The low levels of LiHeH₂⁶⁺ as a piece of the face-centred cubic lattice

Nuclei 1–4, of charges 1, 1, 2, 3, are fixed at (0,1,0), (1,0,0), (1,1,1) and (2,2,1), in units of 1.5/√2. An electron in ℝ³, at distances r₁, …, r₄ from them, has H = −½Δ − 1/r₁ − 1/r₂ − 2/r₃ − 3/r₄ in atomic units. Which levels lie below −2.88, and in what order?

Bounds are rounded outwards (lower ones down, upper ones up). Gaps come from the printed bounds.

The point group Cs makes the sites within {1,2} equivalent. Its 2 symmetry sectors are named here by a function that belongs to each, about the centroid, (s) being the invariant one. The second level of (s) is called 2(s). One s orbital on each of the 4 sites spans 3×(s) and (x−y), and the 12 p orbitals span 7×(s) and 5×(x−y).

The table gives the distances Rᵢⱼ and, from their unrounded values, the potential of the other charges Zⱼ and ⟨H⟩ (rounded up) in each nucleus's own 1s orbital.
site | to 1 | to 2 | to 3 | to 4 | Σ Zⱼ/Rᵢⱼ | 1s energy
1 | 0 | 1.5 | 1.5 | 2.60 | 3.15 | −3.38
3 | 1.5 | 1.5 | 0 | 1.5 | 3.33 | −5.30
4 | 2.60 | 2.60 | 1.5 | 0 | 2.10 | −6.60

By Birman–Schwinger, the levels below −(2.4)²/2 are as many as the eigenvalues above 2.4 of Σ ZᵢPᵢₙ/n, where Zᵢ is site i's charge and Pᵢₙ projects on its shell n of Sturmians (hydrogen orbitals with exponent 2.4) in the inner product of −½Δ + 2.88. Past shell N, replacing 1/n by 0 can only lower that count, and by 1/(N+1) only raise it. The larger count is finite once 7/(N+1) < 2.4, from N = 2 on. Interval arithmetic gives these numbers of levels in each sector, and of states in all:
N | (s) | (x−y) | states | time
2 | 2–12 | 0–6 | 2–18 | 9 ms
3 | 2–6 | 0–2 | 2–8 | 10 ms
4 | 3–5 | 1 | 4–6 | 20 ms
6 | 4 | 1 | 5 | 50 ms
So exactly 5 states, not counting spin, lie below −2.88.

Moving the exponent from 2.4 until a count changes encloses each level E.
level | N=4 (0.1 s) | N=8 (0.6 s) | N=11 (5.5 s) | functions | last gap/(−E)
1(s) | [−7.46, −5.78] | [−6.82, −6.46] | [−6.74, −6.57] | 1078 | 3%
2(s) | [−5.44, −4.66] | [−5.23, −5.11] | [−5.204, −5.150] | 1078 | 1%
3(s) | [−3.64, −3.13] | [−3.518, −3.481] | [−3.510, −3.494] | 1078 | 0.5%
4(s) | [−3.24, −2.57] | [−3.079, −3.026] | [−3.067, −3.046] | 1078 | 0.7%
1(x−y) | [−3.36, −3.02] | [−3.284, −3.265] | [−3.2802, −3.2745] | 946 | 0.2%
Of 4 pairs of levels in different sectors, these columns order 2, 4 and 4. N = 11 proves 1(s) < 2(s) < 3(s) < 1(x−y) < 4(s). For the ground level, the first table's −6.60 is a better ceiling.

The first excitation, to 2(s), costs between 1.39 and 1.59.

With all lengths times 0.5, N = 11 gives 1(s) in [−9.284, −9.250], 2(s) in [−6.511, −6.473], 3(s) in [−4.5676, −4.5616], 1(x−y) in [−4.4754, −4.4728] and 4(s) in [−3.6643, −3.6569]. So these levels have the same order at both sizes.